A lower bound worked in full for H₂BNO, (4e, 4o)

The model geometry is planar C2v, with these bond lengths in Å: N–O 1.17; B–N 1.33; each B–H 1.20. Angles: O–N–B 180°, H1–B–N 116°. H is the Coulomb Hamiltonian of 4 electrons in the 4 natural orbitals of a ¹A₁ CASSCF/cc-pVDZ solution, with 9 inner orbitals (7 a₁, 1 b₁, 1 b₂) kept full.

Orbitals (C2v labels; main atomic weights):
1 (b₁): π(B–N); N 2p 72%, B 2p 26%
2 (b₂): in-plane π(N–O); O 2p 58%, N 2p 40%
3 (b₂): in-plane π*(N–O); N 2p 55%, O 2p 41%
4 (b₁): π*(B–N); B 2p 61%, N 2p 21%, non-valence 14%

With E_pq = Σ_σ a†_pσ a_qσ, and leaving out the constant energy of the nuclei and inner orbitals, H = Σ h_pq E_pq + ½ Σ (pq|rs)(E_pq E_rs − δ_qr E_ps). The integrals below, rounded to whole millihartrees (mEh), define this finite model, whose lower bounds say nothing about the continuum. Those not related to them by permutation symmetry are zero.
h₁₁ = −1881, h₂₂ = −2072, h₃₃ = −1759, h₄₄ = −1246, h₁₄ = −394, h₂₃ = −135
(11|11) = 562, (22|22) = 595, (33|33) = 627, (44|44) = 498, (11|22) = 425, (11|33) = 470, (11|44) = 508, (22|33) = 594, (22|44) = 382, (33|44) = 426
(12|12) = 11, (13|13) = 16, (14|14) = 146, (23|23) = 198, (24|24) = 6, (34|34) = 11
(11|14) = 137, (11|23) = 110, (12|13) = 12, (12|24) = 7, (12|34) = 9, (13|24) = 8, (13|34) = 12, (14|22) = 128, (14|23) = 46, (14|33) = 148, (14|44) = 99, (22|23) = −61, (23|33) = −22, (23|44) = 99, (24|34) = 7

Enclose its lowest singlet energy E by a trial state and a certificate short enough to check.

Energy bounds are rounded outwards (lower ones down, upper ones up), and floors on eigenvalues and the certificate's constant are rounded down. Gaps come from the printed energies.

The determinant Φ with occupations |2200⟩ has E₀ = 2h₁₁ + 2h₂₂ + (11|11) + (22|22) + 4(11|22) − 2(12|12) = −5071. These orthogonal functions have its spin:
E₃₂²Φ/2, with coupling to Φ (23|23) = 198, lies −2h₂₂ + 2h₃₃ − (22|22) + (33|33) − 4(11|22) + 4(11|33) + 2(12|12) − 2(13|13) = 828 above it
E₄₁²Φ/2, with coupling to Φ (14|14) = 146, lies −2h₁₁ + 2h₄₄ − (11|11) + (44|44) − 4(11|22) + 4(22|44) + 2(12|12) − 2(24|24) = 1044 above it
E₃₂E₄₁Φ, with squared norm 4 and coupling to Φ −2(13|24) + 4(14|23) = 168
E₃₁²E₄₂²Φ/4, with coupling to Φ 0
On Φ and these, H − E₀ has the lower triangle [0; 198, 828; 146, 0, 1044; 168, 166, 166, 4960; 0, 146, 198, 168, 1868]. The coefficients 1, −0.22, −0.13, −0.02, 0.03 give E ≤ −5071 − 71.7652/1.0678 ≤ −5138.20. Full CI, which is numerically exact, gives E ≤ −5139.157, so the correlation energy E₀ − E is 68.157 mEh.

On 4 electrons, H is a sum over pairs of K = (h + h′)/3 + v, where h and h′ act on the pair's two electrons and v is their repulsion. A singlet has on average 3 singlet and 3 triplet pairs. Each costs at least K's lowest eigenvalue for its spin (the D condition). The normalized pair 11 has 2×(−1881)/3 + 562 = −692.0, and 12 has (−1881 − 2072)/3 + 425 ± 11. Here are K's blocks, as rounded lower triangles, each with a floor on its eigenvalues that was proved by exact elimination.
Singlet 11, 14, 22, 23, 33, 44: [−692.0; 8.0, −388.3; 11.0, 9.9, −786.3; 17.0, 17.0, −149.9, −485.0; 16.0, 17.0, 198.0, −94.8, −545.7; 146.0, −45.7, 6.0, 9.9, 11.0, −332.7] ≥ −916.6
Singlet 12, 13, 24, 34: [−881.7; 77.0, −727.3; 3.7, 55.0, −718.0; 54.0, 28.7, 61.0, −564.7] ≥ −920.9
Triplet 12, 13, 24, 34: [−903.7; 53.0, −759.3; 10.3, −37.0, −730.0; −38.0, −4.7, 47.0, −586.7] ≥ −928.2
Triplet 14, 23: [−680.3; 1.0, −881.0] ≥ −881.1
So E ≥ −3×920.9 − 3×928.2 = −5547.3, a gap of 599% of the correlation energy.

Holes give the Q condition. The full shell has the Fock elements F₁₁ = −1881 + 562 + 2×425 − 11 + 2×470 − 16 + 2×508 − 146 = 1314, F₂₂ = −2072 + 595 + 2×425 − 11 + 2×594 − 198 + 2×382 − 6 = 1110, F₃₃ = −1759 + 627 + 2×470 − 16 + 2×594 − 198 + 2×426 − 11 = 1623, F₄₄ = −1246 + 498 + 2×508 − 146 + 2×382 − 6 + 2×426 − 11 = 1721, F₁₄ = 375 and F₂₃ = 181, and the energy tr(h + F) = −1190. Its 4 holes have −F for h and the same repulsion, and form 3 singlet and 3 triplet pairs.
Singlet 11, 14, 22, 23, 33, 44: [−314.0; 17.0, −357.7; 11.0, 9.9, −145.0; 17.0, 17.0, −171.6, −119.0; 16.0, 17.0, 198.0, −116.4, −455.0; 146.0, −36.8, 6.0, 9.9, 11.0, −649.3] ≥ −709.0
Singlet 12, 13, 24, 34: [−372.0; 61.7, −493.0; 10.0, 55.0, −555.7; 54.0, 35.0, 45.7, −677.7] ≥ −700.5
Triplet 12, 13, 24, 34: [−394.0; 37.7, −525.0; 4.0, −37.0, −567.7; −38.0, −11.0, 31.7, −699.7] ≥ −711.5
Triplet 14, 23: [−649.7; 1.0, −515.0] ≥ −649.8
So E ≥ −1190 − 3×709.0 − 3×711.5 = −5451.5, a gap of 458%.

Subtracting squares first does better. Let γ_pq = ⟨E_pq⟩ and Γ_pq,rs = Σ_στ ⟨a†_pσ a†_qτ a_sτ a_rσ⟩ = Γ_qp,sr = Γ_rs,pq in a real state, so that ⟨H⟩ = Σ h_pq γ_pq + ½ Σ (pr|qs) Γ_pq,rs. ‖B‖² is ⟨B†B⟩ summed over any spin components, P†_pq = a†_p↑a†_q↓ + a†_q↑a†_p↓ (one term if p = q), and σ_pq = a†_p σ a_q with Pauli's matrices.
s₁ = ‖P†₂₃ − 0.95P†₂₂ − 0.2P†₃₃‖² = 2.9425 − 1.9025γ₂₂ − 1.04γ₃₃ + 2.3γ₂₃ + 0.45125Γ₂₂,₂₂ + Γ₂₃,₂₃ + Γ₂₃,₃₂ + 0.02Γ₃₃,₃₃ − 1.9Γ₂₂,₂₃ + 0.19Γ₂₂,₃₃ − 0.4Γ₂₃,₃₃
s₂ = ‖σ₂₃ − 0.23σ₃₂ − 0.04σ₄₁‖² = 0.0048γ₁₁ + 0.1587γ₂₂ + 3γ₃₃ − 0.0032Γ₁₄,₁₄ − 0.0016Γ₁₄,₄₁ − 2.1058Γ₂₃,₂₃ − 1.0529Γ₂₃,₃₂ + 0.16Γ₁₂,₃₄ + 0.08Γ₁₂,₄₃ − 0.0368Γ₁₃,₂₄ − 0.0184Γ₁₃,₄₂ + 1.38Γ₂₂,₃₃
s₃ = ‖P†₁₁ + 0.29P†₂₃ + 0.17P†₄₄ + 0.16P†₁₄‖² = 1.2483 − 1.0256γ₁₁ − 0.0841γ₂₂ − 0.0841γ₃₃ − 0.0545γ₄₄ − 0.3744γ₁₄ + 0.5Γ₁₁,₁₁ + 0.0256Γ₁₄,₁₄ + 0.0256Γ₁₄,₄₁ + 0.0841Γ₂₃,₂₃ + 0.0841Γ₂₃,₃₂ + 0.01445Γ₄₄,₄₄ + 0.32Γ₁₁,₁₄ + 0.58Γ₁₁,₂₃ + 0.17Γ₁₁,₄₄ + 0.0928Γ₁₄,₂₃ + 0.0928Γ₁₄,₃₂ + 0.0544Γ₁₄,₄₄ + 0.0986Γ₂₃,₄₄
s₄ = ‖E₁₄ + 0.21E₂₃ + 0.17E₄₁ + 0.11E₃₂‖² = 0.0289γ₁₁ + 0.0121γ₂₂ + 0.0441γ₃₃ + γ₄₄ + 1.0289Γ₁₄,₄₁ + 0.0562Γ₂₃,₃₂ + 0.34Γ₁₁,₄₄ + 0.2914Γ₁₂,₄₃ + 0.4574Γ₁₃,₄₂ + 0.0462Γ₂₂,₃₃
s₅ = ‖P†₁₃ + 0.97P†₁₂‖² = 3.8818 − 1.9409γ₁₁ − 0.9409γ₂₂ − γ₃₃ − 1.94γ₂₃ + 0.9409Γ₁₂,₁₂ + 0.9409Γ₁₂,₂₁ + Γ₁₃,₁₃ + Γ₁₃,₃₁ + 1.94Γ₁₂,₁₃ + 1.94Γ₁₂,₃₁
s₆ = ‖P†₂₂ + 0.24P†₃₃ + 0.11P†₁₁ + 0.08P†₁₄‖² = 1.0825 − 0.0185γ₁₁ − γ₂₂ − 0.0576γ₃₃ − 0.0064γ₄₄ − 0.0176γ₁₄ + 0.00605Γ₁₁,₁₁ + 0.0064Γ₁₄,₁₄ + 0.0064Γ₁₄,₄₁ + 0.5Γ₂₂,₂₂ + 0.0288Γ₃₃,₃₃ + 0.0176Γ₁₁,₁₄ + 0.11Γ₁₁,₂₂ + 0.0264Γ₁₁,₃₃ + 0.16Γ₁₄,₂₂ + 0.0384Γ₁₄,₃₃ + 0.24Γ₂₂,₃₃
s₇ = ‖P†₂₃ − 0.32P†₁₁ + 0.21P†₁₄ − 0.04P†₄₄‖² = 2.1922 − 0.1465γ₁₁ − γ₂₂ − γ₃₃ − 0.0457γ₄₄ + 0.1512γ₁₄ + 0.0512Γ₁₁,₁₁ + 0.0441Γ₁₄,₁₄ + 0.0441Γ₁₄,₄₁ + Γ₂₃,₂₃ + Γ₂₃,₃₂ + 0.0008Γ₄₄,₄₄ − 0.1344Γ₁₁,₁₄ − 0.64Γ₁₁,₂₃ + 0.0128Γ₁₁,₄₄ + 0.42Γ₁₄,₂₃ + 0.42Γ₁₄,₃₂ − 0.0168Γ₁₄,₄₄ − 0.08Γ₂₃,₄₄
s₈ = ‖E₂₃ − 0.23E₁₄ + 0.21E₃₂ + 0.03E₄₁‖² = 0.0009γ₁₁ + 0.0441γ₂₂ + γ₃₃ + 0.0529γ₄₄ + 0.0538Γ₁₄,₄₁ + 1.0441Γ₂₃,₃₂ − 0.0138Γ₁₁,₄₄ − 0.0366Γ₁₂,₄₃ − 0.4474Γ₁₃,₄₂ + 0.42Γ₂₂,₃₃

In ⟨H⟩ − 142.4s₁ − 65.4s₂ − 119s₃ − 265.4s₄ − 11.5s₅ − 63s₆ − 51s₇ − 33s₈, these coefficients change:
constant: −2.9425×142.4 − 1.2483×119 − 3.8818×11.5 − 1.0825×63 − 2.1922×51 ≥ −792.21
γ₁₁: −1881 − 0.0048×65.4 + 1.0256×119 − 0.0289×265.4 + 1.9409×11.5 + 0.0185×63 + 0.1465×51 − 0.0009×33 ≈ −1736.01
γ₂₂: −2072 + 1.9025×142.4 − 0.1587×65.4 + 0.0841×119 − 0.0121×265.4 + 0.9409×11.5 + 63 + 51 − 0.0441×33 ≈ −1681.3
γ₃₃: −1759 + 1.04×142.4 − 3×65.4 + 0.0841×119 − 0.0441×265.4 + 11.5 + 0.0576×63 + 51 − 33 ≈ −1775.67
γ₄₄: −1246 + 0.0545×119 − 265.4 + 0.0064×63 + 0.0457×51 − 0.0529×33 ≈ −1503.93
γ₁₄: −788 + 0.3744×119 + 0.0176×63 − 0.1512×51 ≈ −750.05
γ₂₃: −270 − 2.3×142.4 + 1.94×11.5 = −575.21
Γ₁₁,₁₁: 281 − 0.5×119 − 0.00605×63 − 0.0512×51 ≈ 218.51
Γ₁₂,₁₂: 425 − 0.9409×11.5 ≈ 414.18
Γ₁₂,₂₁: 11 − 0.9409×11.5 ≈ 0.18
Γ₁₃,₁₃: 470 − 11.5 = 458.5
Γ₁₃,₃₁: 16 − 11.5 = 4.5
Γ₁₄,₁₄: 508 + 0.0032×65.4 − 0.0256×119 − 0.0064×63 − 0.0441×51 ≈ 502.51
Γ₁₄,₄₁: 146 + 0.0016×65.4 − 0.0256×119 − 1.0289×265.4 − 0.0064×63 − 0.0441×51 − 0.0538×33 ≈ −134.44
Γ₂₂,₂₂: 297.5 − 0.45125×142.4 − 0.5×63 ≈ 201.74
Γ₂₃,₂₃: 594 − 142.4 + 2.1058×65.4 − 0.0841×119 − 51 ≈ 528.31
Γ₂₃,₃₂: 198 − 142.4 + 1.0529×65.4 − 0.0841×119 − 0.0562×265.4 − 51 − 1.0441×33 ≈ 14.08
Γ₃₃,₃₃: 313.5 − 0.02×142.4 − 0.0288×63 ≈ 308.84
Γ₄₄,₄₄: 249 − 0.01445×119 − 0.0008×51 ≈ 247.24
Γ₁₁,₁₄: 274 − 0.32×119 − 0.0176×63 + 0.1344×51 ≈ 241.67
Γ₁₁,₂₂: 11 − 0.11×63 = 4.07
Γ₁₁,₂₃: 24 − 0.58×119 + 0.64×51 = −12.38
Γ₁₁,₃₃: 16 − 0.0264×63 ≈ 14.34
Γ₁₁,₄₄: 146 − 0.17×119 − 0.34×265.4 − 0.0128×51 + 0.0138×33 ≈ 35.34
Γ₁₂,₁₃: 220 − 1.94×11.5 = 197.69
Γ₁₂,₃₁: 24 − 1.94×11.5 = 1.69
Γ₁₂,₃₄: 16 − 0.16×65.4 ≈ 5.54
Γ₁₂,₄₃: 92 − 0.08×65.4 − 0.2914×265.4 + 0.0366×33 ≈ 10.64
Γ₁₃,₂₄: 18 + 0.0368×65.4 ≈ 20.41
Γ₁₃,₄₂: 92 + 0.0184×65.4 − 0.4574×265.4 + 0.4474×33 ≈ −13.43
Γ₁₄,₂₂: 14 − 0.16×63 = 3.92
Γ₁₄,₂₃: 18 − 0.0928×119 − 0.42×51 ≈ −14.46
Γ₁₄,₃₂: 16 − 0.0928×119 − 0.42×51 ≈ −16.46
Γ₁₄,₃₃: 24 − 0.0384×63 ≈ 21.58
Γ₁₄,₄₄: 198 − 0.0544×119 + 0.0168×51 ≈ 192.38
Γ₂₂,₂₃: −122 + 1.9×142.4 = 148.56
Γ₂₂,₃₃: 198 − 0.19×142.4 − 1.38×65.4 − 0.0462×265.4 − 0.24×63 − 0.42×33 ≈ 39.45
Γ₂₃,₃₃: −44 + 0.4×142.4 = 12.96
Γ₂₃,₄₄: 14 − 0.0986×119 + 0.08×51 ≈ 6.35
Sharing each, unrounded, among its equal moments gives new integrals, and a new K.
Singlet 11, 14, 22, 23, 33, 44: [−720.32; −5.90, −711.91; 4.07, 2.77, −717.38; −8.75, −15.46, −30.53, −609.93; 14.34, 15.26, 39.45, −126.41, −566.11; 35.34, −40.75, 6.00, 4.49, 11.00, −508.14] ≥ −727.13
Singlet 12, 13, 24, 34: [−724.74; 3.82, −707.56; 9.99, 3.49, −673.74; 8.09, 34.99, 10.13, −656.20] ≥ −727.18
Triplet 12, 13, 24, 34: [−725.10; 2.13, −716.56; 4.01, 16.92, −685.74; −2.55, −10.99, −3.87, −678.20] ≥ −725.61
Triplet 14, 23: [−443.03; 1.00, −638.09] ≥ −638.10
So E ≥ −792.21 − 3×727.18 − 3×725.61 = −5150.58, a gap of 17%, and with the short trial state −5150.58 ≤ E ≤ −5138.20.

What each square buys, with the weights optimized afresh each time:
square | E ≥ with those up to it | E ≥ with all but it
s₁ | −5331.8 | −5363
s₂ | −5281.0 | −5233.3
s₃ | −5227.7 | −5198.9
s₄ | −5186.8 | −5208.0
s₅ | −5179.9 | −5167.9
s₆ | −5168.0 | −5179.8
s₇ | −5151.3 | −5168.0
s₈ | −5150.4 | −5151.3

A semidefinite program over all squares of aa, a†a† and a†a (DQG) certifies −5141.071 (a gap of 2.8%, in 0.03 s). Adding T1 and T2′, the sums of two squares of cubic operators whose three-electron terms cancel, gives −5139.181 (a gap of 0.035%, in 0.09 s).